The order of the levels of a one-electron model of Lu²⁺

In the continuum in three dimensions, H = −½∇² + V(r) in atomic units, with V(r) = −(3 + 68/(1 + 4.2(e^(1.4r) − 1)))/r. The parameters are round model values. A level's label starts with its number of radial nodes plus ℓ + 1. In what order do the bound levels come, as 69 spin-½ particles fill them, and how short a proof does each step have?

Bounds are rounded outwards (lower ones down, upper ones up), and each staircase's heights away from the curve that it bounds, sometimes with an extra margin. Gaps between levels come from the printed numbers.

At a fixed energy ε, w = √r times the radial function obeys w″ = Qw in the variable ln r, with Q = (ℓ + ½)² + 2r²(V − ε). By Sturm's theorem its zeros count the sector's levels below ε, and raising Q can only remove zeros. So a staircase above Q can prove that one level is below ε, and a staircase below Q that the next is above. The table lists consecutive levels from a validated integration, leaving out the deepest, with the running number of states. It then gives the gap to the next level, between the middles of their intervals and relative to the lower one's binding energy, a separating ε, and the fewest steps found for the two staircases, with at most 60 each and round radii.

level | E between | states | gap | ε | steps
4s | −18.22 and −18.21 | 30 | 16% | – | none found
4p | −15.38 and −15.37 | 36 | 34% | −12 | 31 + 28
4d | −10.12 and −10.11 | 46 | 63% | −7 | 17 + 18
5s | −3.724 and −3.723 | 48 | 8.2% | – | none found
4f | −3.420 and −3.419 | 62 | 18% | – | none found
5p | −2.805 and −2.804 | 68 | 52% | −1.8 | 22 + 23
5d | −1.340 and −1.339 | 78 | 32% | – | none found
6s | −0.9046 and −0.9045 | 80 | 23% | – | none found
6p | −0.6931 and −0.6930 | 86 | 40% | −0.5 | 18 + 18
6d | −0.4186 and −0.4185 | 96 | – | – | –
In this model the 69 particles leave nine places free in 5d.

Two of these pairs of staircases are written out below. On a step of height ±k², let a be k times its length in ln r. Then y = w′/w becomes k(y + k tanh a)/(k + y tanh a) for +k², and k(y − k tan a)/(k + y tan a) for −k². A finite first step starts w at y = k, and the last step adds a zero if it's entered with y < −k. A wall is an infinitely high step, which starts w at zero or ends the count. Each row gives the radius where a step ends, its height (proved in interval arithmetic), a, the new y and the zeros so far. The proof itself uses unrounded a and y.

For 4d < −7, Q = 6.25 − 6r + 14r² − 680r/(21e^(1.4r) − 16), and a staircase above Q must give at least two zeros:
r | height | a | y | zeros
0.035 | 6.26 | – | 2.502 | 0
0.054 | 2.13 | 0.6329 | 1.693 | 0
0.069 | 0.45 | 0.1644 | 1.277 | 0
0.084 | −0.67 | 0.1610 | 0.9130 | 0
0.098 | −1.65 | 0.1980 | 0.5735 | 0
0.115 | −2.44 | 0.2499 | 0.1598 | 0
0.135 | −3.27 | 0.2899 | −0.3699 | 0
0.16 | −4.1 | 0.3440 | −1.172 | 0
0.25 | −4.94 | 0.9919 | −23.68 | 0
0.45 | −6.67 | 1.518 | 0.4205 | 1
0.53 | −5.82 | 0.3948 | −0.5450 | 1
0.61 | −4.64 | 0.3028 | −1.323 | 1
0.7 | −3 | 0.2384 | −2.141 | 1
0.82 | −0.36 | 0.09493 | −3.328 | 1
1 | 4.42 | 0.4172 | −6.658 | 1
1.6 | 26.49 | 2.419 | 5.826 | 2
∞ | wall | – | – | 2

For 5s > −7, Q = 0.25 − 6r + 14r² − 680r/(21e^(1.4r) − 16), and a staircase below Q must give at most four zeros:
r | height | a | y | zeros
0.001 | 0.1 | – | 0.3162 | 0
0.0024 | −0.1 | 0.2768 | 0.1763 | 0
0.0038 | −0.3 | 0.2517 | 0.03273 | 0
0.0054 | −0.5 | 0.2485 | −0.1450 | 0
0.0083 | −0.9 | 0.4078 | −0.5940 | 0
0.0115 | −1.3 | 0.3718 | −1.303 | 0
0.0165 | −1.9 | 0.4976 | −4.220 | 0
0.038 | −4.2 | 1.710 | 0.6638 | 1
0.049 | −5.2 | 0.5797 | −0.6966 | 1
0.065 | −6.4 | 0.7148 | −3.801 | 1
0.12 | −9.5 | 1.890 | 1.169 | 2
0.165 | −11.1 | 1.061 | −2.943 | 2
0.67 | −13.2 | 5.091 | 2.037 | 4
0.8 | −9.6 | 0.5494 | 0.09968 | 4
0.93 | −6.9 | 0.3955 | −0.9815 | 4
1.1 | −3.6 | 0.3185 | −1.938 | 4
1.35 | 1.4 | 0.2423 | −2.712 | 4
∞ | 10.1 | – | k ≈ 3.178 | 4

For 6p < −0.5, Q = 2.25 − 6r + r² − 680r/(21e^(1.4r) − 16), and a staircase above Q must give at least five zeros:
r | height | a | y | zeros
0.0185 | 2.3 | – | 1.517 | 0
0.0265 | −0.1 | 0.1136 | 0.9568 | 0
0.036 | −1 | 0.3064 | 0.4916 | 0
0.046 | −1.9 | 0.3379 | 0.006516 | 0
0.058 | −2.9 | 0.3947 | −0.7018 | 0
0.13 | −3.9 | 1.594 | 5.175 | 1
0.18 | −8.1 | 0.9262 | 0.4064 | 1
0.35 | −9.9 | 2.092 | 7.588 | 2
0.96 | −12.7 | 3.596 | 2.867 | 3
1.3 | −11.6 | 1.033 | −1.177 | 3
1.65 | −10.6 | 0.7762 | −6.782 | 3
3.3 | −7.7 | 1.923 | 0.09932 | 4
4 | −6.2 | 0.4790 | −1.170 | 4
4.6 | −4.4 | 0.2932 | −2.168 | 4
5.5 | −0.5 | 0.1264 | −3.697 | 4
6.8 | 7.7 | 0.5888 | −7.553 | 4
10 | 42.3 | 2.508 | 7.772 | 5
∞ | wall | – | – | 5

For 6d > −0.5, Q = 6.25 − 6r + r² − 680r/(21e^(1.4r) − 16), and a staircase below Q must give at most three zeros:
r | height | a | y | zeros
0.047 | 0.99 | – | 0.9950 | 0
0.061 | −0.15 | 0.1010 | 0.7583 | 0
0.076 | −1.23 | 0.2438 | 0.4123 | 0
0.091 | −2.17 | 0.2653 | 0.01113 | 0
0.11 | −3.21 | 0.3397 | −0.6207 | 0
0.13 | −4.14 | 0.3399 | −1.502 | 0
0.165 | −5.45 | 0.5566 | −4.928 | 0
0.33 | −8.57 | 2.029 | 0.2278 | 1
0.94 | −9.5 | 3.226 | −0.03405 | 2
1.9 | −8.77 | 2.084 | 5.116 | 3
2.45 | −6.09 | 0.6274 | 1.329 | 3
3 | −5.09 | 0.4569 | 0.1704 | 3
3.6 | −4.23 | 0.3750 | −0.6190 | 3
4.2 | −3.15 | 0.2736 | −1.238 | 3
4.9 | −1.7 | 0.2010 | −1.865 | 3
5.8 | 0.69 | 0.1401 | −2.544 | 3
7.3 | 5.03 | 0.5159 | −3.203 | 3
∞ | 15.73 | – | k ≈ 3.966 | 3